²⁰Ne in the p1/2–s1/2–d5/2 shell model with a Gaussian force

²⁰Ne is modelled as four protons and four neutrons outside an inert ¹²C core, in the finite basis of the orbits 0p1/2, 1s1/2 and 0d5/2 at ε = 0, 3.1 and 3.9 MeV. They interact only through the force v exp(−r₁₂²/(0.6 b)²), for oscillator orbitals of length b, with v = −60, −60, 12 and 12 MeV in triplet-even, singlet-even, triplet-odd and singlet-odd states. Bound the ground-state energy E, the lowest of 5,406 levels.

Bounds are rounded outwards (lower ones down, upper ones up). Gaps come from the printed numbers, and each set of other percentages is rounded to sum to 100%, counting any unlisted rest.

Diagonal elements of the interaction V, in MeV:
p1/2–p1/2, J = 0, 1: −1.18, −1.47
p1/2–s1/2, J = 0, 1: −1.64, −1.05 (T = 0) and 0.15, −0.45 (T = 1)
p1/2–d5/2, J = 2, 3: −1.72, −1.21 (T = 0) and 0.10, −0.86 (T = 1)
s1/2–s1/2, J = 0, 1: −1.68, −1.68
s1/2–d5/2, J = 2, 3: −0.43, −1.19 (T = 0) and −0.68, 0.09 (T = 1)
d5/2–d5/2, J = 0…5: −1.99, −1.05, −0.47, −0.71, −0.23, −1.36
Between J = 0 pairs in p1/2, s1/2, d5/2, V ≈ [−1.18, −0.46, −1.42; −0.46, −1.68, −0.66; −1.42, −0.66, −1.99].

Average over all determinants of protons (p1/2)² (s1/2)², neutrons (p1/2)² (s1/2)². Pair counts times means of the unrounded V, isospin 0 then 1, are 3·(−1.470) + 3·(−1.179) for p1/2–p1/2, 4·(−1.197) + 12·(−0.302) for p1/2–s1/2 and 3·(−1.683) + 3·(−1.683) for s1/2–s1/2. With Σε = 12.4, this centroid gives E ≤ −14.05.

H is the sum over 28 pairs of V + (ε₁ + ε₂)/7, whose lowest eigenvalues, with their (J, T), are at least −2.768 (0⁺, 1), −1.876 (1⁺, 0), −1.203 (0⁻, 0) and −1.168 (2⁻, 0). So E ≥ 28·(−2.768) ≥ −77.51. By Yang's bound one pair state holds at most 8·14/(2·20) = 14/5 pairs, so filling the multiplets gives E ≥ (42/5)·(−2.768) + (42/5)·(−1.876) + (14/5)·(−1.203) + (42/5)·(−1.168) ≥ −52.19.

Minimizing ⟨H⟩ over two-body density matrices that obey necessary conditions gives a lower bound. Coupled to good angular momentum, the matrix has 30 entries. D, Q and G require ⟨O†O⟩ ≥ 0 for O = aa, a†a† and a†a, and T1 and T2 require ⟨O†O + OO†⟩ ≥ 0 for a†a†a† and a†a†a, in blocks labelled by the rank, parity and isospin of O. Where a row's optimum clearly violates a block not yet imposed, one is named.
conditions | blocks, largest size | E ≥ | gap | violated eigenvalue | time
D | 16, 3 | −77.49 | 3816% | G(1⁺, 0): −5.5 | 20 ms
DQ | 32, 3 | −74.06 | 3604% | G(1⁺, 0): −3.1 | 40 ms
DG | 36, 3 | −17.28 | 99% | Q(1⁺, 0): −0.054 | 50 ms
DQG | 52, 3 | −17.16 | 92% | T2(3/2⁺, 1/2): −0.079 | 60 ms
+T1 | 75, 8 | −17.05 | 85% | T2(3/2⁺, 1/2): −0.074 | 0.1 s
+T2 | 102, 24 | −15.97 | 19% | – | 0.3 s
From above, Hartree–Fock (90 ms) gives −14.05 and diagonalization in the better parity sector (2,718 states, 0.1 s) gives −15.67. So −15.97 ≤ E ≤ −15.67 MeV, with the lower bound from the +T2 row, whose own certificate isn't printed. Gaps to that upper bound are shares of 1.62 MeV, the trial state's gain below the centroid.

In the trial state, the DQG certificate's squares make up its gap of 1.49 MeV (G 63%, D 30%, Q 7%). Of its 20 G blocks, these matter most. Listed, from unrounded values, are the lowest eigenvalue at the DQ optimum, the MeV lost if the block is dropped, its squares' value in the trial state, and the main transitions in its leading square.
block | eigenvalue | loss | value | transitions
(0⁺, 1) | 1.16 | 7.7 | 0.02 | 55% d5/2→d5/2, 31% p1/2→p1/2, 14% s1/2→s1/2
(1⁺, 0) | −3.08 | 2.5 | 0.10 | 80% d5/2→d5/2, 15% p1/2→p1/2, 5% s1/2→s1/2
(3⁻, 0) | −2.56 | 0.68 | 0.22 | 90% d5/2→p1/2, 10% p1/2→d5/2
(1⁺, 1) | −0.73 | 0.48 | 0.22 | 35% p1/2→p1/2, 34% s1/2→s1/2, 31% d5/2→d5/2
(1⁻, 0) | −2.77 | 0.30 | 0.06 | 92% s1/2→p1/2, 8% p1/2→s1/2
(3⁺, 0) | −2.26 | 0.28 | 0.18 | 73% d5/2→d5/2, 23% d5/2→s1/2, 4% s1/2→d5/2
(2⁺, 0) | −2.27 | 0.25 | 0.10 | 75% d5/2→s1/2, 22% s1/2→d5/2
(2⁻, 0) | −2.53 | 0.15 | 0.02 | 98% d5/2→p1/2

The orbits' occupations (uncertified), and the number of pairs in the fullest J = 0 isotriplet, with I the total spin:
optimum | p1/2 | s1/2 | d5/2 | pairs | ⟨I²⟩
DQ | 2.18 | 1.64 | 4.18 | 27.70 | −236.2
DQG | 3.65 | 2.46 | 1.90 | 3.17 | 0.0
+T1 | 3.61 | 2.57 | 1.83 | 3.21 | 0.0
+T2 | 3.78 | 3.08 | 1.13 | 3.01 | 0.5
Hartree–Fock | 4.00 | 4.00 | 0 | 3.00 | 0
diagonalization | 3.81 | 3.38 | 0.81 | 3.01 | 0

Neighbouring nuclei, with the same H, have these two lower bounds and upper bound:
nucleus | DQG | +T2, proton number fixed exactly | E ≤
¹⁸Ne | −10.23 | −9.41 | −9.36
¹⁹Ne | −13.80 | −12.11 | −11.45
²⁰Ne | −17.16 | −15.78 | −15.67
²¹Ne | −19.47 | −17.27 | −15.97
²²Ne | −21.60 | −18.78 | −18.62
For ²⁰Ne itself, fixing the proton number sharpens the result to E ≥ −15.78 MeV. Removing a neutron from ²⁰Ne changes E by 3.56 to 4.33 MeV. E(¹⁹Ne) + E(²¹Ne) − 2E(²⁰Ne) is between 1.96 and 4.14, so ²⁰Ne lies below its neighbours' mean.